A two-dimensional trion with unlike holes: a moment bootstrap for the energy, and which identities to add

Particles 1, 2 and 3 move in the xy plane with masses 1, 5 and 1 and charges 1, 1 and −1, and their centre of mass is at rest. The distances of 1 and 2 from 3 are a and b, and from each other u. Throughout, ∇² stands for Σ∇ᵢ²/mᵢ and ∇f·∇g for Σ∇ᵢf·∇ᵢg/mᵢ, summed over the moving particles. E is the ground-state energy. In units with ħ = 1, in which the Coulomb energy of unit charges at unit distance is 1,
  H = −∇²/2 + V, with V = −1/a − 1/b + 1/u.
A large variational calculation gives E ≈ −1.67837 (computed), and the continuum starts at −5/3. The task is to prove a lower bound without a basis set.

The configurations are |a − b| ≤ u ≤ a + b. The cosines of the triangle's angles at 1, 2 and 3 are c₁ = (a² + u² − b²)/(2au), c₂ = (b² + u² − a²)/(2bu) and c = (a² + b² − u²)/(2ab). The lowest state is unique and has no nodes, so it is a function of a, b and u. With Δ = ∇²,
  |∇a|² = 2, |∇b|² = 6/5, |∇u|² = 6/5, ∇a·∇b = c, ∇a·∇u = c₁, ∇b·∇u = c₂/5, Δa = 2/a, Δb = 6/(5b), Δu = 6/(5u).

Let ψ be the lowest state, ⟨X⟩ the mean of X with weight |ψ|², and g = ∇ ln ψ. For any function f, ⟨f(H − E)⟩ = 0, which after integrating by parts reads
  ⟨f|g|²/2 + f(V − E) − Δf/4⟩ = 0.
For any vector field Y, integrating by parts gives
  ⟨Y·g + div Y/2⟩ = 0,
where div(h∇v) = ∇h·∇v + hΔv. Here Y and ∇f must stay bounded near the charges, have no jumps, and grow at most like a power, so that no boundary term is left. The bootstrap keeps a few of these identities, forgets that they come from a wave function, and allows any probability distribution of the configuration and of g that satisfies them. The bound is the lowest energy of any allowed distribution. An identity that this distribution already satisfies can't improve it alone. One that it violates may not either, if other distributions tie with it. To prove a bound, add the identities with multipliers, so that f and Y become sums, and κ multiplies the virial theorem, ⟨|g|²/2 − V′/2⟩ = 0, where V′ is the derivative of V with respect to a dilation, which multiplies each term by its degree in length. Completing the square in g gives
  ⟨f(V − E) − κV′/2 − Δf/4 + div Y/2 − |Y|²/(2(f + κ))⟩ ≤ 0, provided that f ≥ 0 and f + κ ≥ 0.
So if the function in these brackets is nowhere negative with E₀ in place of E, then (E − E₀)⟨f⟩ ≥ 0, and E ≥ E₀. “Proved” means that this was verified rigorously for all configurations by Bernstein subdivision. Proved bounds are rounded down, and the gaps and their percentages come from the bounds and E as printed. Limits are for ε → 0⁺, and a vanishing probability can still add to a mean that is large there. The distributions are rounded, so they meet even the kept identities only to within about 3% of their terms.

Each round scans a list of 28 simple identities for single additions, taking each f with its matching Y. It also looks for groups, by adding all the identities up to some degree and, if they gain, dropping the least useful in turn. It sets aside additions that gain too little, are numerically doubtful, or would bring more than 8 new identities or 20 in all. Of the rest it keeps the one with the largest estimate of ln(old gap/new gap)/(n + 1), even if another has a better bound. Here n is the number of identities added, and the gap is to the computed E. Any other additions shown are picked afterwards, and only if their bounds are worse and don't nearly tie. The tests on the distributions also come afterwards, and play no part in the choice.

Start with (1), (2) and (3):
  (1) f = 1: ⟨|g|²⟩/2 − ⟨1/a⟩ − ⟨1/b⟩ + ⟨1/u⟩ − E = 0.
  (2) Y = ∇a: ⟨∇a·g⟩ + ⟨1/a⟩ = 0.
  (3) Y = ∇b: ⟨∇b·g⟩ + 3⟨1/b⟩/5 = 0.
With f = 1 and Y = ∇a + 1.67∇b, E ≥ −4.4 is proved, which leaves a gap of 2.7 to the computed E.
The allowed distribution with the lowest energy is about this one (computed), which no wave function has:
  probability 1 at a = 1, b = 1/ε + 1, u = 1/ε (particle 2 far away, in line on the same side of 3), with g = −∇a − 1.67∇b
  probability 5ε at a = 1 + ε, b = ε, u = 1 (particle 2 at 3, in line on the same side of 3), with g = −∇a − 1.67∇b
  probability 2.7ε at a = ε, b = 1 + ε, u = 1 (particle 1 at 3, in line on the same side of 3), with g = −∇a − 1.67∇b

Round 1. Some of the candidate identities, tested on this distribution with E = −4.4:
  (4) Y = ∇u: ⟨∇u·g⟩ + 3⟨1/u⟩/5 = 0.
    Here the left side is 0.666 + 0 ≈ 0.666.
  (5) f = u: ⟨u|g|²⟩/2 − 3⟨1/u⟩/10 + 1 − ⟨u/a⟩ − ⟨u/b⟩ − E⟨u⟩ = 0.
    Here the left side tends to +∞.
  (6) Y = u∇b: ⟨u∇b·g⟩ + 3⟨u/b⟩/5 + ⟨c₂⟩/10 = 0.
    Here the left side tends to −∞.
  (7) Y = b∇a: ⟨b∇a·g⟩ + ⟨b/a⟩ + ⟨c⟩/2 = 0.
    Here the left side tends to −∞.
  (8) f = a: ⟨a|g|²⟩/2 − ⟨1/a⟩/2 − 1 − ⟨a/b⟩ + ⟨a/u⟩ − E⟨a⟩ = 0.
    Here the left side is 4.34 − 1.85 − 1.00 − 5.00 + 0 + 4.40 ≈ 0.89.
  (9) Y = a∇b: ⟨a∇b·g⟩ + 3⟨a/b⟩/5 + ⟨c⟩/2 = 0.
    Here the left side is −3.00 + 3.00 + 0.50 ≈ 0.50.
  (10) The virial theorem, from ⟨[H, G]⟩ = 0 for the generator G of dilations: ⟨|g|²⟩/2 − ⟨1/a⟩/2 − ⟨1/b⟩/2 + ⟨1/u⟩/2 = 0.
    Here the left side is 4.34 − 1.85 − 2.50 + 0 ≈ −0.01.
  (11) Y = b∇b: ⟨b∇b·g⟩ + 6/5 = 0.
    Here the left side tends to −∞.
  (12) Y = u∇a: ⟨u∇a·g⟩ + ⟨u/a⟩ + ⟨c₁⟩/2 = 0.
    Here the left side tends to −∞.
Adding identities to those kept so far would give (computed):
  (4): no gain (meaning under about 1% of what is left to gain)
  (10): no gain
  (5), (6), (7), (8), (9) and (11): E ≥ −2.26
  (5), (6) and (12): no gain
Keep (5), (6), (7), (8), (9) and (11). Leaving one of them out would give, for example (computed):
  (5), (6), (7), (8) and (9) alone: E ≥ −3.24
  (5), (6), (7), (8) and (11) alone: E ≥ −2.94
With f = 1 + 1.1a + 0.8u and Y = (1.56 + 0.97b)∇a + (1.7 + 2.3a − 1.2b + u)∇b, E ≥ −2.28 is proved, which leaves a gap of 0.60.
The allowed distribution with the lowest energy is about this one (computed), which no wave function has:
  probability 0.59 at a = 1, b = 0.2, u = 0.8 (in line on the same side of 3), with g = −0.64∇a − 1.66∇b
  probability 0.41 at a = 0.2, b = 0.6, u = 0.6 (80° apart as seen from 3), with g = −1.26∇a − 1.2∇b
  probability 0.26ε² at a = ε², b = ε + ε², u = ε (both at 3, in line on the same side of 3), with g = −1.56∇a − 1.7∇b
  probability 0.23ε² at a = 1/ε², b = 1/ε² + 1/ε, u = 1/ε (both far away, in line on the same side of 3), with g = −0.882∇a − ∇b
  probability 0.14ε² at a = ε + ε², b = ε², u = ε (both at 3, in line on the same side of 3), with g = −1.56∇a − 1.7∇b
  probability 0.021ε² at a = 1/ε, b = 1/ε², u = 1/ε² + 1/ε (both far away, in line on opposite sides of 3), with g = −1.21∇a + 0.25∇b

Round 2. Some of the candidate identities, tested on this distribution with E = −2.28:
  (12) as above.
    Here the left side is −2.11 + 1.70 + 0.33 ≈ −0.08.
  (13) f = b: ⟨b|g|²⟩/2 − 3⟨1/b⟩/10 − 1 − ⟨b/a⟩ + ⟨b/u⟩ − E⟨b⟩ = 0.
    Here the left side is 1.59 − 1.13 − 1.00 − 1.35 + 0.56 + 1.40 ≈ 0.07.
  (4) as above.
    Here the left side is −0.361 + 0.853 ≈ 0.492.
  (14) Y = a∇a: ⟨a∇a·g⟩ + 2 = 0.
    Here the left side is −2.59 + 2.00 ≈ −0.59.
  (10) as above.
    Here the left side is 2.95 − 1.45 − 1.89 + 0.71 ≈ 0.32.
Adding identities to those kept so far would give (computed):
  (12): no gain
  (13): no gain
  (4): E ≥ −2.22
  (4), (12) and (14): E ≥ −2.07
  (10): E ≥ −2.22
Keep (4), (12) and (14). Leaving one of them out would give, for example (computed):
  (4) and (12) alone: E ≥ −2.22
With f = 1 + 0.3a + 1.6u and Y = (1.15 − 0.8a + 0.86b + 0.8u)∇a + (1.7 + 1.4a − 0.9b + 1.8u)∇b + 0.9∇u, E ≥ −2.09 is proved, which leaves a gap of 0.41.
The allowed distribution with the lowest energy is about this one (computed), which no wave function has:
  probability 0.774 at a = 0.93, b = 0.24, u = 0.85 (63° apart as seen from 3), with g = −0.49∇a − 1.64∇b − 0.34∇u
  probability 0.22 at a = 0.25, b = 0.9, u = 0.83 (66° apart as seen from 3), with g = −0.994∇a − 1.14∇b − 0.375∇u
  probability 0.006 at a = 0.28, b = 1.51, u = 1.23 (in line on the same side of 3), with g = −1.05∇a − 0.966∇b − 0.29∇u
  probability 0.41ε² at a = ε², b = ε + ε², u = ε (both at 3, in line on the same side of 3), with g = −1.15∇a − 1.7∇b − 0.9∇u
  probability 0.18ε² at a = 1/ε², b = 1/ε² + 1/ε, u = 1/ε (both far away, in line on the same side of 3), with g = −0.2∇a − 1.67∇b
  probability 0.0075ε² at a = ε + ε², b = ε², u = ε (both at 3, in line on the same side of 3), with g = −1.15∇a − 1.7∇b − 0.9∇u

Round 3. Some of the candidate identities, tested on this distribution with E = −2.09:
  (15) f = ab: ⟨ab|g|²⟩/2 − 3⟨a/b⟩/10 − ⟨b/a⟩/2 − ⟨a⟩ + ⟨ab/u⟩ − ⟨b⟩ − ⟨c⟩/2 − E⟨ab⟩ = 0.
    Here the left side tends to +∞.
  (13) as above.
    Here the left side is 1.30 − 1.04 − 1.00 − 1.02 + 0.46 + 1.20 ≈ −0.10.
  (10) as above.
    Here the left side is 2.40 − 1.07 − 1.74 + 0.59 ≈ 0.18.
  (16) f = au: ⟨au|g|²⟩/2 − 3⟨a/u⟩/10 − ⟨u/a⟩/2 + ⟨a⟩ − ⟨au/b⟩ − ⟨u⟩ − ⟨c₁⟩/2 − E⟨au⟩ = 0.
    Here the left side tends to +∞.
  (17) Y = au∇a: ⟨au∇a·g⟩ + 2⟨u⟩ + ⟨ac₁⟩/2 = 0.
    Here the left side tends to −∞.
  (18) Y = au∇b: ⟨au∇b·g⟩ + 3⟨au/b⟩/5 + ⟨ac₂⟩/10 + ⟨uc⟩/2 = 0.
    Here the left side tends to −∞.
Adding identities to those kept so far would give (computed):
  (15): E ≥ −2.01
  (13): E ≥ −2.07
  (10): E ≥ −2.06
  (16), (17) and (18): E ≥ −2.07
Keep (15). With f = 1 + 0.4a + 0.82u + 0.05ab and Y = (1.2 − 0.5a + 0.6b + 0.3u)∇a + (1.67 + 1.7a − 0.5b + 0.4u)∇b + 0.5∇u, E ≥ −2.02 is proved, which leaves a gap of 0.34.
One more round was tried, but did not end in a better proved bound.

With 13 identities, the gap is 13% of the first one.